Building the Kantorovich potential of three electrons on 8 sites of a square lattice

A finite lattice model has three electrons, at most one per site. The sites are A (0,0), B (1,0), C (0,1), D (1,1), E (2,1), F (0,2), G (1,2), H (2,2):

  A B
  C D E
  F G H

The Coulomb pair energy 120/r is rounded to w = 120, 85, 60, 54, 42 at squared distances r² = 1, 2, 4, 5, 8. The mean occupations are ρ = A 0.4, B 0.2, C 0.6, D 0.3, E 0.1, F 0.8, G 0.4, H 0.2. A plan is a mixture of configurations (lists of occupied sites) with these means, and V is the least mean repulsion of any plan. No quantum state with these occupations has less.

The pair energies are
    B   C   D   E   F   G   H
A 120 120  85  54  60  54  42
B      85 120  85  54  60  54
C         120  60 120  85  54
D             120  85 120  85
E                  54  85 120
F                     120  60
G                         120

Given any potential u on the sites, call a configuration's repulsion minus its sum of u its net energy. If c is the lowest of the 56 net energies, averaging gives V ≥ c + Σ u_i ρ_i. Start from the potential of ρ less the one unit of charge nearest the site (its own first), rounded: u = A 133, B 129, C 200, D 191, E 118, F 174, G 177, H 108. The lowest is BCG, with c = 230 − 129 − 200 − 177 = −276, so V ≥ −276 + 499.7 = 223.7.

If every lowest configuration has at most k electrons in a set S, but ρ(S) > k, raising u on S by δ gains δ(ρ(S) − k), until a fuller configuration ties. Each step scans many sets for an S with a large gain. It lists the configurations that are lowest, then one that ties with them soonest and its present net energy.
1. S = FGH has ρ = 1.4 but gets 1 from BCG. AFH has 2 there, at 162 − 133 − 174 − 108 = −253, so δ = 23. Now u = (133, 129, 200, 191, 118, 197, 200, 131), c = −299, V ≥ 232.9.
2. S = CDEF has ρ = 1.8 but gets 1 from AFH, BCG. CFH has 2 there, at 234 − 200 − 197 − 131 = −294, so δ = 5. Now u = (133, 129, 205, 196, 123, 202, 200, 131), c = −304, V ≥ 236.9.
3. S = CDFG has ρ = 2.1 but gets at most 2 from AFH, BCG, CFH. CFG has 3 there, at 325 − 205 − 202 − 200 = −282, so δ = 22. Now u = (133, 129, 227, 218, 123, 224, 222, 131), c = −348, V ≥ 239.1.
4. S = AE has ρ = 0.5 but gets none from BCG, CFG, CFH. ADF has 1 there, at 230 − 133 − 218 − 224 = −345, so δ = 3. Now u = (136, 129, 227, 218, 126, 224, 222, 131), c = −348, V ≥ 240.6.
5. S = BEF has ρ = 1.1 but gets 1 from ADF, AFG, BCG, CFG, CFH. CEF has 2 there, at 234 − 227 − 126 − 224 = −343, so δ = 5. Now u = (136, 134, 227, 218, 131, 229, 222, 131), c = −353, V ≥ 241.1.

The lowest configurations can now be mixed into ρ, and such a plan attains the bound:
probability | configuration | repulsion | sum of u
0.3 | ADF | 85 + 60 + 85 = 230 | 583
0.2 | BCG | 85 + 60 + 85 = 230 | 583
0.2 | CFH | 120 + 54 + 60 = 234 | 587
0.1 | AFG | 60 + 54 + 120 = 234 | 587
0.1 | CEF | 60 + 120 + 54 = 234 | 587
0.1 | CFG | 120 + 85 + 120 = 325 | 678
Hence V = 0.3·230 + 0.2·230 + 0.2·234 + 0.1·234 + 0.1·234 + 0.1·325 = 241.1, which is 96.46 below the mean field, Σ_{i<j} w_ij ρ_i ρ_j = 337.56. Relative to that 96.46, the gap was 18% initially, 8.5% after step 1, 2.1% after step 3 and 0.52% after step 4.

An error in the potential leaves the bound valid, at this price:
change | a lowest configuration | change in c | change in Σ u_i ρ_i | loss
u_F + 5 | ADF | −5 | 4 | 1
u_F − 5 | BCG | 0 | −4 | 4
u_A + 5 | ADF | −5 | 2 | 3
u_A − 5 | BCG | 0 | −2 | 2
u_D + 5 | ADF | −5 | 1.5 | 3.5
u_D − 5 | AFG | 0 | −1.5 | 1.5
u_H + 5 | CFH | −5 | 1 | 4
u_H − 5 | ADF | 0 | −1 | 1